Ranking 4 shapes of H₈⁷⁺

Shape I: Sites 1–8 are fixed at (0,0,0), (0,1,0), (1,1,0), (1,1,1), (1,2,0), (1,2,1), (2,0,1) and (2,1,1), in units of 1.6.
Shape II: Sites 1–8 are fixed at (0,1,0), (1,0,1), (1,1,0), (1,1,1), (2,1,0), (2,1,1), (2,2,0) and (3,1,1), in units of 1.6.
Shape III: Sites 1–8 are fixed at (0,1,0), (0,1,1), (1,0,0), (1,1,0), (1,1,1), (1,2,1), (2,1,0) and (2,1,1), in units of 1.6.
Shape IV: Sites 1–8 are fixed at (0,0,0), (0,0,1), (0,1,0), (0,1,1), (1,0,0), (1,0,1), (1,1,0) and (1,1,1), in units of 1.6.
Each site holds a proton. An electron in ℝ³ has H = −½Δ − Σ Zᵢ/rᵢ in atomic units, Zᵢ being the 8 charges and rᵢ its distances to them. How do I, II, III and IV rank by the ground energy E, and by E + U with the nuclear repulsion U?

Bounds are rounded outwards (lower ones down, upper ones up). Differences and the percentage come from the printed bounds.

First, each one's point group, its repulsion, and the upper bound from an atomic orbital exp(−Zᵢrᵢ) on the best site:
I (C₂): U = 8/1.6 + 8/√5.12 + 4/√7.68 + 4/√12.8 + 4/√15.36 is in [12.1175, 12.1176]. Site 3 feels the potential 3/1.6 + 3/2.26 + 1/2.77 ≈ 3.56, and gives E ≤ −3.81.
II (Ci): U = 8/1.6 + 8/√5.12 + 4/√7.68 + 2/3.2 + 4/√12.8 + 1/√15.36 + 1/√25.6 is in [12.1747, 12.1748]. Site 3 feels the potential 3/1.6 + 3/2.26 + 1/3.58 ≈ 3.48, and gives E ≤ −3.73.
III (C₂h): U = 9/1.6 + 10/√5.12 + 4/√7.68 + 2/3.2 + 3/√12.8 is in [12.9513, 12.9514]. Site 4 feels the potential 4/1.6 + 3/2.26 ≈ 3.83, and gives E ≤ −4.01.
IV (Oh): U = 12/1.6 + 12/√5.12 + 4/√7.68 is in [14.2466, 14.2467]. Site 1 feels the potential 3/1.6 + 3/2.26 + 1/2.77 ≈ 3.56, and gives E ≤ −3.81.

By Lieb's monotonicity theorem, E can't fall if none of the 28 distances shrinks.
E(IV) ≤ E(I): sending IV's sites 1–8 to I's 1, 2, 5, 3, 7, 8, 6, 4 stretches R₁₃ from 1.6 to 3.58, R₁₅ from 1.6 to 3.58, R₁₆ from 2.26 to 3.92, R₁₇ from 2.26 to 3.92, R₂₅ from 2.26 to 3.92, R₂₆ from 1.6 to 3.58 and 2 more.
E(IV) ≤ E(II): sending IV's sites 1–8 to II's 1, 2, 3, 4, 7, 8, 5, 6 stretches R₁₂ from 1.6 to 2.77, R₁₅ from 1.6 to 3.58, R₁₆ from 2.26 to 5.06, R₁₇ from 2.26 to 3.2, R₁₈ from 2.77 to 3.58, R₂₅ from 2.26 to 3.92 and 4 more.

Write E = −k²/2. Relative to −½Δ + k²/2, each k/rᵢ has the eigenvalue 1/n on the nth shell of Sturmians (hydrogen orbitals with exponent k) about its site. Raising these to 1/(N+1) past shell N can only strengthen the attraction, and dropping them only weaken it, so finite matrices enclose E (Birman–Schwinger). The table has these enclosures, and how many of the 6 pairs they order.
N | I | II | III | IV | by E | by E+U | time
2 | [−5.80, −2.47] | [−5.81, −2.49] | [−5.84, −2.62] | [−5.89, −2.90] | 0 | 0 | 50 ms
4 | [−4.39, −3.81] | [−4.42, −3.85] | [−4.58, −4.16] | [−4.84, −4.59] | 3 | 5 | 60 ms
6 | [−4.303, −4.234] | [−4.336, −4.259] | [−4.530, −4.489] | [−4.805, −4.773] | 5 | 5 | 0.2 s
9 | [−4.291, −4.276] | [−4.322, −4.307] | [−4.520, −4.507] | [−4.7964, −4.7870] | 6 | 6 | 1.7 s

With the best bounds above, the differences in E are III − IV in [0.267, 0.290], II − III in [0.185, 0.213] and I − II in [0.016, 0.046]. So IV < III < II < I. The widest enclosure is 3.0% of the least difference between IV and I, 0.496. The single orbitals wrongly put I below II and III below IV. The differences in E + U are II − I in [0.011, 0.042], III − II in [0.563, 0.592] and IV − III in [1.005, 1.029]. So I < II < III < IV.